Stark shift of 3,5-dimethylisoxazole at 50 kV/cm

Treat 3,5-dimethylisoxazole (SMILES Cc1cc(C)on1) as a rigid rotor with principal axes a, b and c, ignoring nuclear spin. Its calculated dipole (B3LYP/def2-SVPD) is 0.81 D along the a axis and 3.12 D along the b axis. With no angular momentum about the field, a state is a function of the field's direction n = (x, y, z) in the frame (a, b, c). In GHz, with its rounded rotational constants, a coupling of 0.5034 per D·kV/cm and L = −i n×∇ on the unit sphere,

H = 7.57 L_x² + 1.96 L_y² + 1.59 L_z² − 20.4x − 78.5y.

Bound its lowest eigenvalue E, and how well 50 kV/cm orients the dipole. All claims are about this model, not about experiment.

Bounds, including derived ones and any figure marked "at least", are rounded outwards (lower ones down, upper ones up), and the field term's minimum is rounded down. Gaps and percentages come from the printed bounds.

The field term alone gives E ≥ −81.1074. To use the kinetic energy, take Barta's bound E ≥ min Hψ/ψ with ψ = exp(k·n). The linear part of this local energy is (3.55k_x − 20.4)x + (9.16k_y − 78.5)y, when k_z = 0, and the rest is −7.57(n×k)_x² − 1.96(n×k)_y² − 1.59(n×k)_z². Cancelling the linear part, with k ≈ (5.75, 8.57, 0), proves E ≥ −621, worse than before. The better choice k = (0.7, 2.1, 0) has

Hψ/ψ ≈ −17.915x − 59.264y − 7.012x² + 4.675xy − 0.779y² − 34.344z².

Add 34.35(x² + y² + z² − 1), which is zero, and complete the squares:

27.34(x + 0.0855y − 0.3277)² + 33.37(y − 0.865)² + 0.0059z² − 62.254.

Done in exact fractions, this gives E ≥ −62.26.

From above, k = (1, 3, 0) has |⟨n⟩| = coth 2|k| − 1/(2|k|) = 0.841893, with |k| = 3.16228, and energy (0.841893/3.16228)(1.775·1² + 4.58·3² − 20.4·1 − 78.5·3). Hence E ≤ −56.68.

For a convergent ladder, keep the spherical harmonics up to J, and within the rest replace the field term by its minimum, about −81.1074. That lowers H and leaves only shell J + 1 coupled; higher shells lie above 1.59(J + 2)(J + 3) − 81.1074. At J = 0 the coupled levels solve E = −20.4²/[3(−77.56 − E)] − 78.5²/[3(−71.95 − E)], the rest of shell 1 lies at −71.58, and the bound is the least of all these.

J | lower | Ritz (upper) | gap/|E| | time
0 | −96 | 0 | 167% | 5 ms
1 | −86 | −42 | 76% | 5 ms
2 | −76 | −54 | 38% | 6 ms
3 | −63.7 | −56.9 | 12% | 6 ms
4 | −58.03 | −57.52 | 0.88% | 7 ms
5 | −57.651 | −57.619 | 0.056% | 9 ms
6 | −57.6322 | −57.6303 | 0.0033% | 10 ms
7 | −57.631273 | −57.631188 | 0.00015% | 10 ms
8 | −57.631238 | −57.631234 | 6.9×10⁻⁶% | 20 ms

So the exponentials miss E by 8.0% from below and 1.7% from above, and the ladder passes them at J = 4 and J = 3. Second-order perturbation theory, −(20.4²/3.55 + 78.5²/9.16)/3 = −263, is too low by at least 200. Harmonic libration about the field, with quanta 16.06 and 34.21, gives half their sum less 81.1074, or −55.97, too high by at least 1.6. Taken alone, the dipole along a gives [−12.808, −12.807] and the dipole along b gives [−55.008, −55.007]; their sum is too low by at least 10.

E is concave in the field, and its slope against the relative field is −√(20.4² + 78.5²)⟨cos⟩, for the angle between dipole and field. At 49.5 and 50.5 kV/cm it is at least −56.94669 and −58.31643, against at most −57.63123 midway. So (−56.94669 + 57.63123)/0.01 ≤ √(20.4² + 78.5²)⟨cos⟩ ≤ (−57.63123 + 58.31643)/0.01, and for 3,5-dimethylisoxazole ⟨cos⟩ lies in [0.84399, 0.84481]. The last Ritz state has ⟨n⟩ = (0.252, 0.807, 0), uncertified, for a dipole along (0.252, 0.968, 0). The next eigenvalue of this H, 3.55 above E without a field, lies in [−42.06534, −42.06526] by the last row's matrices, which is 15.5658 to 15.5660 above it.

Gaps and ratios use the printed bounds unless stated. Intermediate decimals and uncertified values are each rounded from full precision. The comparisons with E use the table's best bounds, which are tighter than the worked exponentials'.